An acceptor in a spherical valence band without spin–orbit coupling in an exchange field

The Luttinger parameters are γ₁ = 1 and γ₂ = γ₃ = −0.1. With spin-1 matrices J, in effective atomic units, H = 0.3p² + 0.3(p·J)² − 0.2J_z − 1/r. Enclose E, the lowest level with F_z = L_z + J_z = 0 and odd parity, in the 3D continuum.

Bounds are rounded outwards (lower ones down, upper ones up). Gaps and percentages come from the printed numbers.

The bands' inverse masses are 1.2 and 0.6. At p = 0 the states J_z = 1, 0, −1 have energies −0.2, 0 and 0.2, so the lowest edge is E₀ = −0.2. The kinetic energy is ½p·Gp for a 9×9 matrix G, whose symmetric choice has eigenvalues 0, 0.9 (×5) and 1.5 (×3). The momenta commute, so 0.3iε_abc J_c can be added to G_ab for free, which makes them 0.6 (×6) and 1.8 (×3).

The kinetic energy is at least 0.3p², and the sector's lowest Coulomb level has n = 2, so E ≥ −1/(2·0.6·2²) − 0.2 ≥ −0.4084. From above, the trial function r e^(−λr) with nℓ, m, spin = 2p, −1, 1 has ⟨H⟩ = 0.48λ² − 0.5λ − 0.2, and λ = 0.52 gives E ≤ −0.3302.

To prove E ≥ ε, show that H − ε has no negative eigenvalue. For a share t of the kinetic energy, write H − ε = [t(p² + λ²)/2 − 1/r] + W. The bracket is diagonal in the Sturmians, which are Coulomb functions with the common exponent λ and ⟨1/r⟩ = 1. Its entries are tλn − 1, with n = radial nodes + ℓ + 1, so only the first few are negative. W is a sum of squares ‖Xψ‖². Projecting each Xψ on a few Sturmians can only lower it, and leaves a finite matrix (Bazley–Fox).

Now every square is projected on n ≤ N + 1 and ℓ ≤ max ℓ + 1. The upper bound is Rayleigh–Ritz's on n ≤ N, with its own λ, and both are checked in interval arithmetic.
N | max ℓ | functions | λ | t | lower | upper | gap/binding | seconds, given λ
2 | 1 | 3 | 0.7 | 0.58 | −0.3439 | −0.3351 | 0.062 | 0.2
3 | 2 | 6 | 0.7 | 0.58 | −0.34220 | −0.3397 | 0.018 | 0.2
4 | 3 | 12 | 0.7 | 0.578 | −0.34174 | −0.34141 | 0.0023 | 0.09
6 | 5 | 27 | 0.7 | 0.577 | −0.341608 | −0.3415646 | 3.1e-4 | 0.2
8 | 6 | 45 | 0.7 | 0.577 | −0.341584 | −0.3415705 | 9.5e-5 | 0.2
11 | 7 | 84 | 0.7 | 0.577 | −0.3415749 | −0.34157181 | 2.2e-5 | 0.2
15 | 8 | 132 | 0.7 | 0.577 | −0.34157267 | −0.341571906 | 5.4e-6 | 0.3
21 | 9 | 240 | 0.7 | 0.577 | −0.34157208 | −0.341571913 | 1.2e-6 | 0.5
29 | 11 | 414 | 0.7 | 0.577 | −0.341571951 | −0.341571914 | 2.6e-7 | 1
The binding energy obeys 0.141571914 ≤ E₀ − E ≤ 0.141571951, and relative gaps use its lower end. The earlier lower bound falls short of the best upper one by 47% (heaviest mass).

At N = 11 and ε = −0.3415749, W = ½p·(G − 0.577)p + diag(0.0002099, 0.2002099, 0.4002099).

Keeping only the lowest angular momenta, at N = 11 and the same λ, with t searched afresh:
max ℓ | its weight in ψ at N = 29 (uncertified) | lower | upper
1 | 0.9956 | −0.3427 | −0.3403
3 | 0.0043 | −0.3415753 | −0.34157120
5 | 1.9e-6 | −0.3415749 | −0.34157181

The best Ritz function's moments (uncertified), with the first trial's in brackets, are ⟨1/r⟩ ≈ 0.305 (0.260), ⟨r⟩ ≈ 4.20 (4.81), ⟨p²⟩ ≈ 0.381 (0.270), ⟨J_z⟩ ≈ 0.944 (1.00) and ⟨J_z²⟩ ≈ 0.982 (1.00).

Varying the coefficient of −J_z:
coefficient of −J_z | E₀ | binding at least | at most
0 | 0 | 0.20833 | 0.20834
0.1 | −0.1 | 0.15274 | 0.15276
0.2 | −0.2 | 0.14157 | 0.14158
0.4 | −0.4 | 0.13612 | 0.13613
0.8 | −0.8 | 0.13347 | 0.13350

The sector's lowest level of H + gJ_z is concave in g, and its slope is the mean ⟨J_z⟩. So the chords between lower bounds at ±g and E ≤ −0.341571914 enclose that mean.
g | lower at g | lower at −g | mean ≥ | ≤
0.06 | −0.286393396 | −0.399024708 | 0.919 | 0.958
0.006 | −0.335916861 | −0.347247820 | 0.9425 | 0.9460
0.0006 | −0.341005476 | −0.342138639 | 0.94406 | 0.94455